Choosing moments to bound the energy of an acyclic C₁₀H₁₂ non-Kekulé diradical in the Pariser–Parr–Pople model

The molecule is C₁₀H₁₂, with the SMILES [CH2]C(=C)C(=CC=C)C([CH2])=C. Its 10 carbons, numbered in that order, have one π orbital each, and the nine bonds are 1–2–3, 4–5–6–7, 8–9, 2–4, 4–8 and 8–10. The Hamiltonian is H = −t Σ hᵢⱼ + U Σ nᵢ↑nᵢ↓ + Σ Vᵢⱼ(nᵢ − 1)(nⱼ − 1), where hᵢⱼ = Σσ (c†ᵢσ cⱼσ + h.c.) hops along a bond. Here t = 2.4 eV and U = 8 eV. The geometry is idealized as flat, with bonds of 1.4 Å and 120° angles; 1–2–4–5, 8–4–5–6, 2–4–8–9 and 4–5–6–7 are trans. The last sum has each pair of atoms once. At r Å apart, Vᵢⱼ is the screened form U/(2√(1 + 0.6117r²)) rounded to 0.01 eV, which at the shortest distances gives 2.70 eV at 1.40 Å, 1.87 eV at 2.42 Å and 1.66 eV at 2.80 Å.

E₀ is the lowest energy of this finite lattice model with 10 π electrons. Which of 10 families of constraints raise a lower bound on it most cheaply?

Bounds are rounded outwards (lower ones down, upper ones up). Unless stated otherwise, gaps and percentages come from the printed numbers.

The Hückel levels are ±5.2534, ±3.3941 (twice), ±1.0964 and 0 (twice) eV, so 10 free electrons leave an open shell, with two in the two orbitals at 0 eV, at a total of −26.28 eV. With the interaction, the best determinant found, with Sᶻ = 1, gives E₀ ≤ −15.1112 eV, and a Lanczos vector of spin 1 over 63,504 determinants gives E₀ ≤ −16.5281 eV. Their difference, 1.4169 eV, serves as the correlation energy.

A ground state makes the matrix ⟨A†B⟩ positive semidefinite for A, B in any list of operators, and has ⟨A†(Σnᵢ − 10)⟩ = 0, so the least ⟨H⟩ under these conditions is a lower bound. The first list has 1, cᵢσ, nᵢ, nᵢ↑nᵢ↓, cᵢ↑cᵢ↓, the spins Sᵢ and their adjoints. Averaging over spin rotations and particle–hole conjugation leaves 214 unknown moments, and the bound is −26.2761 eV, which up to rounding is no better than dropping the interaction. No state has the optimal moments found. They make atom 6 empty, single and double with probabilities p₀ = 0.000, p₁ = 1.000 and p₂ = 0.000, for which Cauchy–Schwarz limits √(⟨h₅₆⟩² + ⟨h₆₇⟩²) to √(8p₁)(√p₀ + √p₂) = 0.00, yet they have √(0.980² + 1.736²) = 1.99.

At atom 2 the equations of motion are
  [c₂↑, H] = −2.4c₁↑ − 2.4c₃↑ − 2.4c₄↑ + 8n₂↓c₂↑ + φc₂↑,
  [n₂↓c₂↑, H] = 8n₂↓c₂↑ + φn₂↓c₂↑ − 2.4(n₂↓c₁↑ − S⁻₂c₁↓ + c†₁↓c₂↑c₂↓) − 2.4(n₂↓c₃↑ − S⁻₂c₃↓ + c†₃↓c₂↑c₂↓) − 2.4(n₂↓c₄↑ − S⁻₂c₄↓ + c†₄↓c₂↑c₂↓),
where φ = 2.7(n₁ − 1) + 2.7(n₃ − 1) + 2.7(n₄ − 1) + 1.87(n₅ − 1) + … is the potential of the other atoms.
They suggest some of these 10 candidates, each taken together with adjoints, spin-rotated images and i ↔ j:
- Hubbard operators: nᵢ↓cᵢ↑ on the 10 atoms
- spin-flip hops: c†ᵢ↑cⱼ↓ on the 9 bonds
- triplet pairs: cᵢ↑cⱼ↑ on the 9 bonds
- spin-dressed electrons: Sᶻᵢcⱼ↑ + S⁻ᵢcⱼ↓ on the 9 bonds
- pair-dressed holes: c†ⱼ↓cᵢ↑cᵢ↓ on the 9 bonds
- electron triples: cᵢ↑cᵢ↓cⱼ↑ on the 9 bonds
- spin-dressed Hubbard operators: Sᶻᵢ(nⱼ↓ − ½)cⱼ↑ + S⁻ᵢ(nⱼ↑ − ½)cⱼ↓ on the 9 bonds
- distant pair dressings: c†ₖ↓cᵢ↑cᵢ↓ on the 11 pairs i, k two bonds apart
- distant hops: c†ᵢσ cₖσ′ on the 11 pairs i, k two bonds apart
- three-site density matrices: ρ ⪰ 0 on the 11 connected triples

Each round tries every candidate left. The table gives the share of the remaining gap that it closes, and in brackets the moments that it adds. Of those that close at least 2% and a third of the round's largest share, the best per added moment is kept. A row ends when its family is kept. We stop after six rounds. Figures for sets whose bounds aren't printed use unrounded values.

candidate | round 1 | round 2 | round 3 | round 4 | round 5 | round 6
Hubbard operators | 77% (66)
spin-flip hops | 3% (72) | 0% (72) | 4% (72) | 0% (50) | 0% (50) | 0% (50)
triplet pairs | 0% (36) | 0% (36) | 0% (36) | 0% (25) | 0% (25) | 0% (25)
spin-dressed electrons | 0% (142) | 41% (205)
pair-dressed holes | 48% (122) | 7% (194) | 3% (316) | 11% (250) | 6% (350)
electron triples | 0% (92) | 4% (83) | 12% (83) | 4% (50) | 1% (50) | 0.4% (50)
spin-dressed Hubbard operators | 0% (164) | 13% (205) | 9% (294) | 17% (250)
distant pair dressings | 0% (206) | 14% (288) | 12% (442) | 4% (398) | 3% (508) | 3% (640)
distant hops | 0% (381) | <0.1% (359) | 15% (326) | 0% (315) | 0% (315) | 0% (315)
three-site density matrices | 69% (405) | 40% (374) | 48% (319)

round | added | moments | largest block | seconds for the kept set | E₀ ≥ | gap/correlation energy
1 | Hubbard operators | 280 | 20 | 0.1 | −18.7654 | 158%
2 | spin-dressed electrons | 485 | 38 | 0.2 | −17.8435 | 93%
3 | three-site density matrices | 804 | 38 | 1.0 | −17.2183 | 49%
4 | spin-dressed Hubbard operators | 1054 | 56 | 1.4 | −17.1002 | 40%
5 | pair-dressed holes | 1404 | 74 | 2.4 | −17.0684 | 38%
6 | distant pair dressings | 2044 | 96 | 7.0 | −17.0532 | 37%

The spin-dressed electrons work together with the Hubbard operators: they raise the bound by under 0.001 eV in round 1, but by 0.9219 eV in round 2. Once the Hubbard operators are in, the gain from three-site density matrices falls from 6.700 eV to 0.888 eV. Leaving one family out of the final set multiplies its gap by 1.56 (Hubbard operators), 1.48 (spin-dressed electrons), 1.78 (three-site density matrices), 1.10 (spin-dressed Hubbard operators), 1.06 (pair-dressed holes) and 1.03 (distant pair dressings).

Here are some uncertified moments of the optima found, beside the trial state's. Spin correlations are left out where the energy needn't fix them yet.

moment | round 1 | round 2 | round 6 | trial state
⟨n₁↑n₁↓⟩ | 0.072 | 0.089 | 0.096 | 0.094
⟨n₂↑n₂↓⟩ | 0.174 | 0.175 | 0.181 | 0.176
⟨n₃↑n₃↓⟩ | 0.069 | 0.086 | 0.097 | 0.095
⟨n₄↑n₄↓⟩ | 0.148 | 0.169 | 0.169 | 0.168
⟨n₅↑n₅↓⟩ | 0.137 | 0.153 | 0.156 | 0.155
⟨h₁₂⟩ | 1.204 | 1.173 | 1.174 | 1.174
⟨h₂₃⟩ | 1.189 | 1.150 | 1.179 | 1.178
⟨h₂₄⟩ | 0.818 | 0.817 | 0.771 | 0.709
⟨h₄₅⟩ | 1.228 | 1.293 | 1.329 | 1.370
⟨h₄₈⟩ | 0.811 | 0.812 | 0.770 | 0.707
⟨S₁·S₂⟩ | – | −0.292 | −0.267 | −0.277
⟨S₂·S₃⟩ | – | −0.287 | −0.267 | −0.278
⟨S₂·S₄⟩ | – | −0.145 | −0.110 | −0.089
⟨S₄·S₅⟩ | – | −0.313 | −0.321 | −0.338

The mean occupations per one-electron orbital, each rounded on its own, are:

level | round 1 | round 2 | round 6 | trial state
−5.2534 | 1.976 | 1.957 | 1.957 | 1.946
−3.3941 | 1.940 | 1.924 | 1.914 | 1.900
−1.0964 | 1.646 | 1.748 | 1.739 | 1.750
0.0000 | 1.000 | 1.000 | 1.000 | 1.000
1.0964 | 0.354 | 0.252 | 0.261 | 0.250
3.3941 | 0.060 | 0.076 | 0.086 | 0.100
5.2534 | 0.024 | 0.043 | 0.043 | 0.054

With the multipliers checked in interval arithmetic, the families kept give −17.0532 ≤ E₀ ≤ −16.5281 eV. For the plain Hubbard model on the same graph, in units of t, here is the bracket with the first list and Hubbard operators, and the share of it that one more family closes.

model | Hubbard, U = 1t | Hubbard, U = 2t | Hubbard, U = 4t
E₀ ≤ | −8.907 | −7.268 | −5.012
E₀ ≥ | −9.193 | −7.846 | −5.941
spin-flip hops | 0% | 0% | 0%
triplet pairs | 0% | 0% | 0%
spin-dressed electrons | 65% | 62% | 59%
pair-dressed holes | 12% | 11% | 8%
electron triples | 0% | 0% | 0%
spin-dressed Hubbard operators | 14% | 20% | 31%
distant pair dressings | 18% | 8% | 3%
distant hops | 0% | 0% | 0%
three-site density matrices | 53% | 44% | 41%